Which operators carry a lower bound: 4 electrons in 6 orbitals of [NC···H···BeH]⁺ with H1 1.76 Å from C and 1.32 Å from Be

The reacting complex [NC···H···BeH]⁺, with H1 1.76 Å from C and 1.32 Å from Be, in a straight line. It lies along z. Bond lengths in Å: C–N 1.14. We keep 4 electrons in 6 localized RHF/6-31G orbitals, and freeze the other 14. Filled in the mean field: 1 = πy(C–N), 2 = σ(C–H1–Be). Empty: 3 = σ*(H1–C), 4 = px(Be), 5 = py(Be), 6 = πy*(C–N).

Let a_p and b_p remove an up and a down electron from orbital p, and E_pq = a_p†a_q + b_p†b_q. Then H = Σ h_pq E_pq + ½ Σ (pq|rs) (E_pq E_rs − δ_qr E_ps) is defined by these rounded integrals, with h_pq = h_qp and (pq|rs) = (qp|rs) = (rs|pq). Any others are set to zero. That can drop small repulsion integrals. With that and the rounding, this H is only a model of the active space. Energies are in millihartree.
h11 = −1863, h22 = −1988, h33 = −1742, h44 = −958, h55 = −958, h66 = −1490, h15 = 11, h16 = −112, h23 = 112, h56 = −13
(11|11) = 533, (11|22) = 285, (11|33) = 384, (11|44) = 140, (11|55) = 141, (11|66) = 537, (22|22) = 519, (22|33) = 522, (22|44) = 271, (22|55) = 271, (22|66) = 298, (33|33) = 620, (33|44) = 226, (33|55) = 226, (33|66) = 404, (44|44) = 365, (44|55) = 326, (44|66) = 143, (55|55) = 365, (55|66) = 144, (66|66) = 562
(12|12) = 10, (13|13) = 17, (16|16) = 167, (23|23) = 163, (24|24) = 13, (25|25) = 13, (26|26) = 16, (36|36) = 26, (45|45) = 20
(11|15) = −9, (11|16) = −27, (11|23) = −92, (22|16) = 76, (22|23) = 61, (33|15) = −4, (33|16) = 107, (33|23) = −30, (33|56) = −2, (44|15) = 3, (44|16) = 21, (44|23) = 53, (44|56) = −2, (55|15) = 3, (55|16) = 21, (55|23) = 53, (55|56) = −2, (66|15) = −9, (66|16) = −36, (66|23) = −99
(12|13) = −12, (12|25) = 2, (12|26) = 12, (12|36) = −15, (13|26) = −15, (13|36) = 18, (15|23) = 4, (16|23) = −39, (16|56) = −3, (23|56) = 2, (24|34) = 3, (25|26) = 3, (25|35) = 3, (26|36) = −18

E₀ is the lowest energy of this finite-basis H for 4 electrons with total spin 0. ⟨H⟩ is linear in the moments γ_pq = ⟨E_pq⟩ and Γ(pq|rs) = ⟨E_pq E_rs⟩ − δ_qr γ_ps, the spin-free one- and two-electron reduced density matrices (RDMs). As H is real, we can take the state to be real, with γ_pq = γ_qp and Γ(pq|rs) = Γ(rs|pq) = Γ(qp|sr). Minimizing ⟨H⟩ over all values of the moments that meet a chosen set of necessary conditions is a semidefinite program, and gives a lower bound (the variational 2-RDM method, or bootstrap).

Our operators are the excitations E_pq, the triplet excitations M_pq = √6 b_p†a_q, the singlet pairs S_pq = b_q a_p + b_p a_q, the triplet pairs T_pq = √6 a_q a_p, the hole pairs S† and T†, and c_p = √2 a_p and c†. The square roots only clear fractions. Averaging a state over all directions of its spin leaves γ and Γ unchanged, so we always do so, for trial states too. Then γ and Γ determine the averages of our operators' products. Normal ordering gives
⟨E_pq†E_rs⟩ = δ_pr γ_qs + Γ(qp|rs)
⟨S_pq†S_rs⟩ = Γ(pr|qs) + Γ(ps|qr)
For holes, add 2δ_pq w_rs + 2δ_rs w_pq − δ_ps w_rq − δ_rq w_ps to each Γ(pq|rs), where w = δ − γ.

The N-representability conditions that we impose are:
- Sum rules, two for the number of electrons and one for the total spin: R = Σ γ_pp − 4, R_pq = Σ_r Γ(pq|rr) − 3γ_pq and V_pq = Σ_r Γ(pr|rq) are zero.
- Box bounds: 0 ≤ γ_pp ≤ 2, 0 ≤ Γ(pp|qq) ≤ 4, and any other γ is within ±1 and Γ within ±2.
- ⟨A†A⟩ ≥ 0 for each single operator A above.
- The square O†O has ⟨O†O⟩ ≥ 0 for every real combination O of the operators in a chosen basis, so that their moment matrix ⟨A†B⟩ is positive semidefinite. It has a block for each type of operator, and the constant 1 counts as type E. Complete blocks give the P (S, T), Q (S†, T†) and G (E, M) conditions.

This H is small enough to diagonalize, so we do that first. To make a trial state, we take the main kets of the exact lowest state, and optimize and round their amplitudes. This trial state, which we don't normalize, gives an upper bound. In its kets, pq creates the singlet pair a_p†b_q† + a_q†b_p†, and pp creates a_p†b_p†.
ψ = 200|11 22⟩ − 39|22 66⟩ − 33|11 33⟩ − 7|12 36⟩ + 7|33 66⟩ − 5|11 23⟩ − 2|11 44⟩ − 2|11 55⟩ − 2|22 33⟩ + |16 33⟩
Its energy is U ≈ −5593.885, and its correlation energy, counted from its first ket, is 64. The orbitals hold 1.92, 1.94, 0.06, 0.00, 0.00 and 0.08 electrons. By the gap we mean U minus the lower bound, and by a gain or loss a rise or fall of the lower bound. We also use E₀ to judge our progress and decide when to stop.

We start with all 157 operators in the basis. The bound is then −5596.534, and the gap is 2.649. Adding the T1 and T2 conditions as well, ⟨O†O + OO†⟩ ≥ 0 for every cubic O, would leave 0.338. The question is which of our operators the bound needs, if we let the gap grow to a limit of about 23. Choices are made before rounding, and ties or very near ties are broken arbitrarily. Gains, losses and computed bounds follow from the rounded gaps, so a very small gain or loss shows as zero. Moments, matrix entries, weights and other diagnostics are each rounded from unrounded values, so they can disagree in the last digits, or show as zero when small. Numbers are computed in floating point unless they are called proved. Proved bounds are rounded outwards, and the windows between them come from the printed numbers, as do percentages. By the minimizer we mean the optimal moments, taken near their analytic centre if they aren't unique.

Leaving aside the smallest blocks:
block | operators | gap without it | gap with no other block
E | 37 | 48.2 | 49.9
M | 36 | 7.70 | 619
S | 21 | 5.24 | 1878
S† | 21 | 4.02 | 1981
T | 15 | 2.725 | 4690
T† | 15 | 2.649 | 4704

The dual solution is a certificate: it writes ⟨H⟩ as the bound plus nonnegative terms, such as weighted squares. A term's slack is its value in ψ, so the slacks add up to the gap and show where the bound, or ψ, falls short. In a tight certificate, an operator's square can therefore have a large weight only if the operator nearly annihilates ψ. A certificate's split into squares isn't unique, so squares that we quote in different places can come from different splits.

These are some of the certificate's main squares:
weight | operator | slack
219 | E23 − 0.49 E66 − 0.46 E11 + 0.78 + … | 0.17
196 | E16 − 0.44 E66 − 0.4 E11 + 0.34 + … | 0.23
65 | M23 + 0.29 M33 − 0.17 M32 + 0.14 M11 + … | 0.11
48 | M16 − 0.21 M33 − 0.2 M61 − 0.17 M66 + … | 0.08
41 | E66 + 0.99 E11 − 0.27 E22 − 1.43 + … | 0.03
The sum E11 + E66 counts the electrons in πy(C–N) and πy*(C–N) together, and that number fluctuates much less than its parts: its variance is 0.0004 in ψ, against 0.14 for E66 alone.
The sum E11 + E66 counts the electrons in πy(C–N) and πy*(C–N) together, and that number fluctuates much less than its parts: its variance is 0.0004 in ψ, against 0.15 for E11 alone.
To see why M23 and M32 go together, note that M23|11 33⟩ = −M32|11 22⟩. These kets have amplitudes −33 and 200 in ψ, so they cancel in M23 − 0.17 M32. Its square averages to 0.0075 in ψ, against 0.17 for M23 alone.

Losses from leaving out sum rules instead: the R_pp → 0.000; the other R_pq → 0.000; the spin rules → 0.124; all but R → 0.83.

We first remove the whole of blocks T†, c and c†, which leaves a gap of 2.649. We then try removing each operator in turn, and drop E14, E41, E44, E45, E46, E54, E55, E56, E64, M12, M13, M14, M15, M24, M25, M26, M31, M36, M41, M42, M44, M45, M46, M52, M54, M55, M56, M62, M64, S14, S15, S24, S26, S34, S35, S45, S46, S12†, S13†, S14†, S15†, S23†, S24†, S25†, S26†, S34†, S35†, S36†, S44†, S45†, S46†, S56†, T12, T13, T14, T15, T24, T25, T26, T34, T35, T36, T45, T46 and T56, which add little. That leaves a gap of 2.763. From here we remove one operator at a time. Removing an operator is like adding an infinite ε to its diagonal entry in the moment matrix. As ε grows, the bound falls at the rate Z, the operator's diagonal entry in the certificate's Gram matrix. But Z shrinks as other operators take over, at first over the range r = −Z/(dZ/dε). So Zr is a rough guide to the loss. It is usually too low, and far too low if the others can't take over fully. One extra solve gives Z and r for every operator, from the interior-point solver's Hessian on the central path at a barrier weight of gap/200. The first time, we try every removal by solving again. After that we try the four with the least Zr, five at random, and those that lost least when last tried. We take the one that loses least, and the tables show it with a random sample of the others that we tried.

Next we remove these, with the gap after each: S55† → 2.771; M21 → 2.787; E42 → 2.803; E24 → 2.809; E43 → 2.820; E34 → 2.820; E52 → 2.839; M51 → 2.856; M63 → 2.886; M53 → 2.915; M35 → 2.915; M34 → 2.951; M43 → 2.951; E53 → 3.03.

With 51 operators left, the gap is 3.03. We try 11 removals, and show 9.
operator | Z | r | Zr | loss
E12 | 7.0 | 0.039 | 0.27 | 8.75
E26 | 8.2 | 0.0061 | 0.050 | 0.07
E62 | 0.061 | 1.0 | 0.061 | 0.08
E65 | 6.9 | 0.0048 | 0.033 | 0.16
S11 | 1.5 | 0.18 | 0.27 | 1.49
S33 | 15 | 0.0068 | 0.10 | 2.18
S36 | 43 | 0.019 | 0.82 | 0.39
S11† | 5.6 | 0.0075 | 0.042 | 1.09
S66† | 0.27 | 0.18 | 0.049 | 0.56
We remove E26, which moves an electron from πy*(C–N) to σ(C–H1–Be). That makes E22 matter more: its loss rises from 13.09 to 145.3.
The new minimizer has Γ(26|53) = −0.007 (0.000 in ψ; coefficient 0 in ⟨H⟩). For A = E35 and B = E26,
⟨A†A⟩ = γ55 + Γ(35|53) = 0.0006
⟨A†B⟩ = Γ(26|53) = −0.0066, ⟨B†B⟩ = γ66 + Γ(26|62) = 0.006
So O = A + 0.7B has ⟨O†O⟩ = −0.0057, against 0.0024 in ψ.

With 50 operators left, the gap is 3.10. We try 11 removals, and show 8.
operator | Z | r | Zr | loss
E31 | 0.037 | 1.1 | 0.041 | 0.05
M22 | 16 | 0.0089 | 0.14 | 20.41
M32 | 1.5 | 0.69 | 1.0 | 2.80
S23 | 26 | 0.0078 | 0.20 | 37.5
S25 | 48 | 0.0024 | 0.12 | 0.06
S16† | 3.8 | 0.0081 | 0.031 | 0.91
S66† | 0.28 | 0.17 | 0.048 | 0.56
T16 | 46 | 0.0027 | 0.12 | 1.08
We remove E31, which moves an electron from πy(C–N) to σ*(H1–C).
The new minimizer has Γ(35|53) = −0.0009 (0.0000 in ψ; coefficient 0 in ⟨H⟩) and γ56 = 0.0033 (0.0000 in ψ; coefficient −26 in ⟨H⟩, counting every term with this moment). For A = E35, B = E21, C = E36 and D = E31,
⟨A†A⟩ = γ55 + Γ(35|53) = 0.00055
⟨A†B⟩ = Γ(12|35) = −0.0007, ⟨B†B⟩ = γ11 + Γ(12|21) = 0.057
⟨A†C⟩ = γ56 + Γ(35|63) = 0.0022, ⟨B†C⟩ = Γ(12|36) = 0.0523, ⟨C†C⟩ = γ66 + Γ(36|63) = 0.076
⟨A†D⟩ = γ15 + Γ(13|35) = 0.0300, ⟨B†D⟩ = Γ(12|31) = 0.047, ⟨C†D⟩ = γ16 + Γ(13|36) = −0.015, ⟨D†D⟩ = γ11 + Γ(13|31) = 1.86
So O = A + 0.16B − 0.14C − 0.02D has ⟨O†O⟩ = −0.00053, against 0.0017 in ψ.

With 49 operators left, the gap is 3.15. We try 10 removals, and show 5.
operator | Z | r | Zr | loss
E62 | 0.058 | 1.0 | 0.058 | 0.08
S11 | 1.7 | 0.23 | 0.39 | 2.15
S25 | 48 | 0.0024 | 0.12 | 0.07
S36 | 49 | 0.040 | 2.0 | 0.75
S11† | 6.2 | 0.0066 | 0.041 | 1.13
We remove S25, which takes a singlet pair from σ(C–H1–Be) and py(Be). That makes the constant matter more: its loss rises from 11.52 to 21.34.
The new minimizer has Γ(23|56) = 0.007 (0.000 in ψ; coefficient 4 in ⟨H⟩) and Γ(15|32) = 0.005 (0.000 in ψ; coefficient 8 in ⟨H⟩). For A = S25, B = S13 and C = S36,
⟨A†A⟩ = Γ(22|55) + Γ(25|52) = 0
⟨A†B⟩ = Γ(12|35) + Γ(15|32) = 0.0075, ⟨B†B⟩ = Γ(11|33) + Γ(13|31) = 0.054
⟨A†C⟩ = Γ(23|56) + Γ(26|53) = 0.0016, ⟨B†C⟩ = Γ(13|36) + Γ(16|33) = −0.010, ⟨C†C⟩ = Γ(33|66) + Γ(36|63) = 0.012
So O = A − 0.2B − 0.2C has ⟨O†O⟩ = −0.0018, against 0.0023 in ψ.

With 48 operators left, the gap is 3.22. We try 12 removals, and show 9.
operator | Z | r | Zr | loss
E11 | 89 | 0.033 | 2.9 | 504
E13 | 4.3 | 0.041 | 0.18 | 0.80
E15 | 22 | 0.010 | 0.22 | 14.63
E62 | 0.057 | 1.0 | 0.057 | 0.08
M66 | 14 | 0.012 | 0.17 | 16.27
S13 | 1.6 | 0.034 | 0.054 | 0.06
S56 | 36 | 0.0058 | 0.21 | 0.29
S11† | 6.8 | 0.0063 | 0.043 | 1.12
S66† | 0.33 | 0.15 | 0.050 | 0.54
We remove S13, which takes a singlet pair from πy(C–N) and σ*(H1–C).
The new minimizer has Γ(36|63) = −0.004 (0.002 in ψ; coefficient 26 in ⟨H⟩). For A = S36, B = S13 and C = S12,
⟨A†A⟩ = Γ(33|66) + Γ(36|63) = 0.0120
⟨A†B⟩ = Γ(13|36) + Γ(16|33) = −0.0114, ⟨B†B⟩ = Γ(11|33) + Γ(13|31) = 0.05
⟨A†C⟩ = Γ(13|26) + Γ(16|23) = 0.1496, ⟨B†C⟩ = Γ(11|23) + Γ(12|31) = −0.042, ⟨C†C⟩ = Γ(11|22) + Γ(12|21) = 1.87
So O = A + 0.1B − 0.08C has ⟨O†O⟩ = −0.0011, against 0.0021 in ψ.

With 47 operators left, the gap is 3.28. We try 10 removals, and show 8.
operator | Z | r | Zr | loss
E22 | 46 | 0.0073 | 0.34 | 157.1
E35 | 50 | 0.0046 | 0.23 | 0.10
E51 | 0.056 | 3.0 | 0.17 | 0.26
E61 | 7.7 | 0.29 | 2.2 | 17.51
E62 | 0.059 | 1.0 | 0.059 | 0.08
M61 | 2.2 | 0.43 | 0.95 | 3.16
S16† | 4.0 | 0.0083 | 0.033 | 0.97
S66† | 0.31 | 0.16 | 0.050 | 0.54
We remove E62, which moves an electron from σ(C–H1–Be) to πy*(C–N).
The new minimizer has Γ(12|25) = −0.030 (0.000 in ψ; coefficient 4 in ⟨H⟩) and Γ(12|52) = −0.011 (0.000 in ψ; coefficient 4 in ⟨H⟩). For A = E25, B = E12, C = E21 and D = E62,
⟨A†A⟩ = γ55 + Γ(25|52) = 0.00192
⟨A†B⟩ = Γ(12|52) = −0.0110, ⟨B†B⟩ = γ22 + Γ(12|21) = 0.079
⟨A†C⟩ = γ15 + Γ(12|25) = −0.0063, ⟨B†C⟩ = Γ(12|12) = 0.014, ⟨C†C⟩ = γ11 + Γ(12|21) = 0.058
⟨A†D⟩ = Γ(25|26) = −0.0308, ⟨B†D⟩ = Γ(12|26) = 0.013, ⟨C†D⟩ = Γ(12|62) = −0.002, ⟨D†D⟩ = γ22 + Γ(26|62) = 1.86
So O = A + 0.1B + 0.08C + 0.02D has ⟨O†O⟩ = −0.00035, against 0.0022 in ψ.

With 46 operators left, the gap is 3.36. We try 13 removals, and show 5.
operator | Z | r | Zr | loss
E35 | 51 | 0.0048 | 0.24 | 0.11
E63 | 10 | 0.036 | 0.36 | 0.84
S12 | 0.39 | 1.1 | 0.43 | 0.77
S33† | 1.0 | 0.40 | 0.40 | 1.15
S66† | 0.32 | 0.16 | 0.051 | 0.54
We remove E35, which moves an electron from py(Be) to σ*(H1–C).
The new minimizer has Γ(35|63) = 0.007 (0.000 in ψ; coefficient 0 in ⟨H⟩) and γ56 = 0.005 (0.000 in ψ; coefficient −26 in ⟨H⟩). For A = E35, B = E36 and C = E21,
⟨A†A⟩ = γ55 + Γ(35|53) = 0
⟨A†B⟩ = γ56 + Γ(35|63) = 0.0124, ⟨B†B⟩ = γ66 + Γ(36|63) = 0.076
⟨A†C⟩ = Γ(12|35) = 0, ⟨B†C⟩ = Γ(12|36) = 0.054, ⟨C†C⟩ = γ11 + Γ(12|21) = 0.058
So O = A − 0.4B + 0.3C has ⟨O†O⟩ = −0.0055, against 0.0072 in ψ.

Next we remove E51, which leaves a gap of 3.78.

With 44 operators left, the gap is 3.78. We try 10 removals, and show 8.
operator | Z | r | Zr | loss
E15 | 43 | 0.029 | 1.2 | 108.8
E23 | 210 | 0.037 | 7.8 | 135.5
E65 | 18 | 0.016 | 0.29 | 10.93
S12 | 0.40 | 1.1 | 0.44 | 0.78
S36 | 50 | 0.040 | 2.0 | 0.78
S16† | 5.4 | 0.0079 | 0.043 | 1.11
S66† | 0.46 | 0.15 | 0.069 | 0.50
T23 | 4.9 | 0.022 | 0.11 | 1.07
We remove S66†, which puts a singlet pair into πy*(C–N).
The new minimizer has Γ(26|26) = −0.06 (0.00 in ψ; coefficient 16 in ⟨H⟩) and Γ(12|12) = −0.005 (0.003 in ψ; coefficient 10 in ⟨H⟩). For A = S11†, B = S22†, C = S33† and D = S66†,
⟨A†A⟩ = 4 − 4γ11 + 2Γ(11|11) = 0.163
⟨A†B⟩ = 2Γ(12|12) = −0.010, ⟨B†B⟩ = 4 − 4γ22 + 2Γ(22|22) = 0.122
⟨A†C⟩ = 2Γ(13|13) = −0.10, ⟨B†C⟩ = 2Γ(23|23) = −0.67, ⟨C†C⟩ = 4 − 4γ33 + 2Γ(33|33) = 3.86
⟨A†D⟩ = 2Γ(16|16) = −0.77, ⟨B†D⟩ = 2Γ(26|26) = −0.12, ⟨C†D⟩ = 2Γ(36|36) = 0.04, ⟨D†D⟩ = 4 − 4γ66 + 2Γ(66|66) = 3.83
So O = A + B + 0.2C + 0.2D has ⟨O†O⟩ = −0.088, against 0.0038 in ψ.

Next we remove E13, which leaves a gap of 4.93.

With 42 operators left, the gap is 4.93. We try 11 removals, and show 8.
operator | Z | r | Zr | loss
E12 | 2.7 | 0.036 | 0.10 | 8.11
E36 | 18 | 0.055 | 1.0 | 0.75
E63 | 5.3 | 0.030 | 0.16 | 0.41
M22 | 22 | 0.016 | 0.35 | 60.4
S33 | 14 | 0.024 | 0.34 | 8.84
S16† | 2.4 | 0.027 | 0.065 | 1.08
S22† | 38 | 0.022 | 0.84 | 1.79
T23 | 3.0 | 0.028 | 0.084 | 0.43
We remove E63, which moves an electron from σ*(H1–C) to πy*(C–N). That makes S33 matter more: its loss rises from 8.84 to 59.2.
The new minimizer has Γ(36|36) = 0.032 (0.004 in ψ; coefficient 26 in ⟨H⟩) and Γ(12|36) = 0.059 (0.047 in ψ; coefficient −30 in ⟨H⟩). For A = E36, B = E63, C = E21 and D = E12,
⟨A†A⟩ = γ66 + Γ(36|63) = 0.069
⟨A†B⟩ = Γ(36|36) = 0.032, ⟨B†B⟩ = γ33 + Γ(36|63) = 0.054
⟨A†C⟩ = Γ(12|36) = 0.059, ⟨B†C⟩ = Γ(12|63) = 0.000, ⟨C†C⟩ = γ11 + Γ(12|21) = 0.052
⟨A†D⟩ = Γ(12|63) = 0.000, ⟨B†D⟩ = Γ(12|36) = 0.059, ⟨C†D⟩ = Γ(12|12) = 0.009, ⟨D†D⟩ = γ22 + Γ(12|21) = 0.075
So O = A − B − 0.9C + 0.7D has ⟨O†O⟩ = −0.062, against 0.073 in ψ.

Next we remove these, with the gap after each: T16 → 5.38; T23 → 5.38.

With 39 operators left, the gap is 5.38. We try 11 removals, and show 6.
operator | Z | r | Zr | loss
E23 | 178 | 0.067 | 12 | 140.3
M61 | 1.4 | 0.52 | 0.73 | 3.23
S16 | 20 | 0.0042 | 0.084 | 65.5
S36 | 55 | 0.059 | 3.2 | 1.24
S11† | 0.21 | 0.19 | 0.040 | 0.36
S16† | 2.5 | 0.025 | 0.063 | 0.92
We remove S11†, which puts a singlet pair into πy(C–N).
The new minimizer has Γ(12|12) = −0.064 (0.00 in ψ; coefficient 10 in ⟨H⟩), γ11 = 1.911, γ22 = 1.935, γ33 = 0.07, Γ(11|11) = 1.90, Γ(13|13) = −0.09, Γ(22|22) = 1.929, Γ(23|23) = −0.34 and Γ(33|33) = 0.07. For O = S22† + 0.6 S11† + 0.2 S33†,
⟨O†O⟩ = [4 − 4γ22 + 2Γ(22|22)] + 0.36[4 − 4γ11 + 2Γ(11|11)] + 0.04[4 − 4γ33 + 2Γ(33|33)] + 2.4Γ(12|12) + 0.8Γ(23|23) + 0.48Γ(13|13) = 0.118 + 0.056 + 0.154 − 0.154 − 0.272 − 0.043 = −0.141, against 0.057 in ψ.

With 38 operators left, the gap is 5.74. We try 14 removals, and show 6.
operator | Z | r | Zr | loss
M11 | 8.6 | 0.035 | 0.30 | 59.4
M65 | 6.5 | 0.024 | 0.16 | 12.55
S12 | 0.56 | 1.2 | 0.67 | 1.34
S36 | 58 | 0.063 | 3.7 | 1.34
S16† | 2.5 | 0.026 | 0.065 | 0.90
S33† | 1.3 | 0.60 | 0.78 | 0.91
We remove S16†, which puts a singlet pair into πy(C–N) and πy*(C–N).
The new minimizer has Γ(12|62) = −0.069 (0.00 in ψ; coefficient 24 in ⟨H⟩), γ11 = 1.91, γ22 = 1.936, γ66 = 0.08, Γ(11|66) = 0.00, Γ(16|61) = 0.00 and Γ(22|22) = 1.93. For O = S16† + 0.7 S22†,
⟨O†O⟩ = [2 − γ11 − γ66 + Γ(11|66) + Γ(16|61)] + 0.49[4 − 4γ22 + 2Γ(22|22)] + 2.8Γ(12|62) = 0.010 + 0.057 − 0.193 = −0.126, against 0.055 in ψ.

With 37 operators left, the gap is 6.64. We try 12 removals, and show 7.
operator | Z | r | Zr | loss
E16 | 137 | 0.033 | 4.5 | 58.0
E22 | 29 | 0.033 | 1.0 | 232.5
E23 | 184 | 0.077 | 14 | 144.4
E25 | 6.5 | 0.011 | 0.072 | 16.09
M33 | 9.3 | 0.018 | 0.17 | 72.3
M65 | 5.1 | 0.020 | 0.10 | 12.64
S33† | 1.1 | 0.57 | 0.63 | 0.51
We remove S33†, which puts a singlet pair into σ*(H1–C).
The new minimizer has Γ(22|22) = 1.917 (1.935 in ψ). For A = S22† and B = S33†,
⟨A†A⟩ = 4 − 4γ22 + 2Γ(22|22) = 0.088
⟨A†B⟩ = 2Γ(23|23) = −0.664, ⟨B†B⟩ = 4 − 4γ33 + 2Γ(33|33) = 3.84
So O = A + 0.2B has ⟨O†O⟩ = −0.024, against 0.0056 in ψ.

Next we remove S22†, which leaves a gap of 7.15.

With 35 operators left, the gap is 7.15. We try 10 removals, and show 8.
operator | Z | r | Zr | loss
E25 | 7.5 | 0.010 | 0.075 | 16.08
E36 | 14 | 0.055 | 0.77 | 0.75
E61 | 7.3 | 0.77 | 5.6 | 18.29
M11 | 7.1 | 0.030 | 0.21 | 59.3
M65 | 5.8 | 0.017 | 0.10 | 12.58
S12 | 0.47 | 1.1 | 0.52 | 0.94
S16 | 85 | 0.024 | 2.0 | 180.9
S36 | 41 | 0.045 | 1.8 | 0.94
We remove E36, which moves an electron from πy*(C–N) to σ*(H1–C).

With 34 operators left, the gap is 7.90. We try 13 removals, and show 8.
operator | Z | r | Zr | loss
E11 | 109 | 0.061 | 6.6 | 775
E25 | 6.8 | 0.011 | 0.075 | 16.04
M22 | 9.2 | 0.020 | 0.18 | 60.2
M33 | 11 | 0.013 | 0.14 | 72.3
M61 | 2.5 | 1.8 | 4.5 | 5.26
M66 | 16 | 0.039 | 0.62 | 85.4
S12 | 0.61 | 0.91 | 0.56 | 0.69
S66 | 40 | 0.041 | 1.6 | 156.2
We remove S12, which takes a singlet pair from πy(C–N) and σ(C–H1–Be).

Next we remove S36, which leaves a gap of 8.59.

With 32 operators left, the gap is 8.59. We try 11 removals, and show 7.
operator | Z | r | Zr | loss
E25 | 6.7 | 0.013 | 0.087 | 16.05
E61 | 7.3 | 0.67 | 4.9 | 20.79
M22 | 8.2 | 0.022 | 0.18 | 60.1
M32 | 2.5 | 3.2 | 8.0 | 15.38
M65 | 8.4 | 0.021 | 0.18 | 12.60
S44 | 107 | 0.016 | 1.7 | 77.8
S56 | 35 | 0.023 | 0.81 | 11.80
We remove S56, which takes a singlet pair from py(Be) and πy*(C–N).

Every removal that we try now would take the gap past our limit, so we stop. A check of all the removals shows that the cheapest, of M65, would raise it to 34.5. We end with these 31 operators, for which the bound is −5614.28 and the gap is 20.39:
Block E: 1, E11, E12, E15, E16, E21, E22, E23, E25, E32, E33, E61, E65, E66
Block M: M11, M16, M22, M23, M32, M33, M61, M65, M66
Block S: S11, S16, S22, S23, S33, S44, S55, S66

Losses don't add. Two operators that can stand in for each other lose more together than the sum, and two that need each other lose less. We try a random 40 of the 270 pairs that share an orbital or a block. These are the three that lose most relative to the sum, the two that lose least, and three more at random:
A | B | without A | without B | without both
E11 | M11 | 775 | 59.3 | 895
E16 | M65 | 105.4 | 14.1 | 130.9
E32 | E61 | 40.4 | 23.4 | 163.9
E32 | S22 | 40.4 | 131.7 | 173.2
M16 | S66 | 71.7 | 156.1 | 249.4
S16 | S33 | 239.9 | 157.9 | 326
S23 | S44 | 263.6 | 77.8 | 330
S33 | S66 | 157.9 | 156.1 | 261.3

The sum-of-squares certificate for the conditions that we chose, rounded to rational numbers and verified in exact arithmetic, proves E₀ ≥ −5614.28. These are some of its main squares:
weight | operator | slack
202 | E23 − 0.61 E66 − 0.59 E11 + 0.93 + … | 0.9
159 | E16 − 0.43 E66 − 0.42 E11 + 0.39 E33 + … | 0.5
103 | S16 + 0.46 S66 − 0.15 S23 + 0.11 S11 + … | 1.2
77 | M23 − 0.16 M32 + 0.12 M66 + 0.12 M16 + … | 1.0
64 | M16 + 0.59 M66 − 0.19 M61 − 0.17 M33 + … | 1.4
29 | E22 + 0.86 E33 − 0.21 E66 − 1.59 + … | 0.1
Since E23 takes an electron from the nearly empty σ*(H1–C), it nearly annihilates ψ, and its square averages to only 0.058 there.

With the trial state, we have proved −5614.28 ≤ E₀ ≤ −5593.88, a window of 20.40, or 32% of ψ's correlation energy. Our earlier diagonalization gave E₀ ≈ −5594.19, so the lower bound is off by 20.09 and the upper by 0.31.